A one-dimensional cluster A₂B₂ with contact forces

The real line holds two bosons A of mass 1 and two bosons B of mass 4. H = Σpᵢ²/2mᵢ + Σgᵢⱼδ(xᵢ − xⱼ) over six pairs (ħ = 1), where g(AA) = −4, g(AB) = −4 and g(BB) = 1. Is A₂B₂ stable, and where is the bottom E of its spectrum?

Decimal bounds, including those on the margin of stability, are rounded outwards (lower ones down, upper ones up). Percentages come from the printed bounds.

A pair of reduced mass μ has the cusp exp(−κ|x|), with κ = −μg: κ(AA) = 4 × 1/2 = 2, κ(AB) = 4 × 4/5 = 16/5 and κ(BB) = −1 × 2 = −2. So A₂ is bound at −½ × 2 × 4 = −4 and AB is bound at −½ × 16/5 × 4 = −32/5.

Hall–Post: the internal kinetic energy is the sum of the pairs' relative ones with weights (mᵢ + mⱼ)/10, and each weight divides that pair's energy. Dropping the BB repulsion leaves E ≥ −4/(1/5) − 4 × (32/5)/(1/2) = −356/5 = −71.2000.

Barta: E is at least the least Hψ/ψ of any positive ψ. The product ψ of the six cusps cancels every δ, and decays in each gap at the rate a = Σκ of the pairs spanning it. With vᵢ = −∂ᵢ ln ψ/mᵢ, the four orderings up to reflection have
ordering | a | v | Hψ/ψ = −Σ½mv² | probability
AABB | 42/5, 64/5, 22/5 | −42/5, −22/5, 21/10, 11/10 | −882/25 − 242/25 − 441/50 − 121/50 = −281/5 | 231/1255
ABAB | 42/5, 32/5, 22/5 | −42/5, 1/2, 2, 11/10 | −882/25 − 1/2 − 2 − 121/50 = −201/5 | 462/1255
ABBA | 42/5, 32/5, 42/5 | −42/5, 1/2, −1/2, 42/5 | −882/25 − 1/2 − 1/2 − 882/25 = −1789/25 | 121/1255
BAAB | 22/5, 32/5, 22/5 | −11/10, −2, 2, 11/10 | −121/50 − 2 − 2 − 121/50 = −221/25 | 441/1255
The least value, in ABBA, proves E ≥ −1789/25 = −71.5600. The probabilities go as 1/Πa, halved for ABBA and BAAB with no separate mirror image, and averaging gives E ≤ −220559/6275 ≤ −35.1488.

The v need not be a gradient. Squaring ∂ᵢ + mᵢvᵢ proves E ≥ −max Σ½mv² whenever the separation speeds of two neighbours, before and after their exchange, add up to at least −2g: 8 for AA, 8 for AB and −2 for BB. The optimum rounds to this, with v reversed and negated in mirror images.
ordering | v | Σ½mv²
AABB | −7.63, −3.63, 1.91, 0.91 | 44.6493
ABAB | −7.72, −0.91, 1.55, 2.44 | 44.56385
ABBA | −6.61, 0.5, −0.5, 6.61 | 44.6921
BAAB | −3.19, −2, 2, 3.19 | 44.7044
In AABB, for instance, AA has 2 × 4 = 8, AB has 5.54 + 2.46 = 8 with ABAB and BB has 2 × (−1) = −2. Hence E ≥ −44.7044.

For an upper bound, let the rate in a gap depend freely on the two groups that it separates: a = 7.6 for A–AB₂, 7.7 for B–A₂B, 12.1 for A₂–B₂ and 9.3 for AB–AB.
ordering | probability | v | Σ½mv² | contacts Σga
AABB | 0.2776 | −7.6, −4.5, 1.1, 1.925 | 48.84 | −30.4 − 48.4 + 7.7 = −71.1
ABAB | 0.3612 | −7.6, −0.425, 1.6, 1.925 | 37.93 | −30.4 − 37.2 − 30.8 = −98.4
ABBA | 0.1830 | −7.6, −0.425, 0.425, 7.6 | 58.48 | −30.4 + 9.3 − 30.4 = −51.5
BAAB | 0.1782 | −1.925, −1.6, 1.6, 1.925 | 17.38 | −30.8 − 37.2 − 30.8 = −98.8
The unrounded entries give E ≤ −41.2550, and sums of 3, 8 and 24 such functions, with identical particles told apart and then symmetrized, give −41.9048, −42.2415 and −42.3296 (1.5 s).

Against E ≤ −42.3296, relative gaps are 68% for Hall–Post, 69% for Barta and 5.5% for the unrounded v, whose bound is −44.6371 (10 ms). Dropping the BB repulsion lowers that to −47.629. Uncertified, the optimum's multipliers (and the trial state) give probability 0.328 (0.363) to ABAB, 0.330 (0.293) to AABB and 0.243 (0.197) to ABBA, the trial state's three likeliest orderings, while ⟨δ⟩ is 3.98 (3.85) for AA, 4.73 (4.54) for AB and 2.32 (3.43) for BB.

The same bound on the fragments gives thresholds of at least −22.4547 for B + A₂B, at least −14.8158 for A + AB₂, −64/5 for AB + AB and −4 for A₂ + B₂. So A₂B₂ is stable, by at least 19.8749, or about 47% of |E|.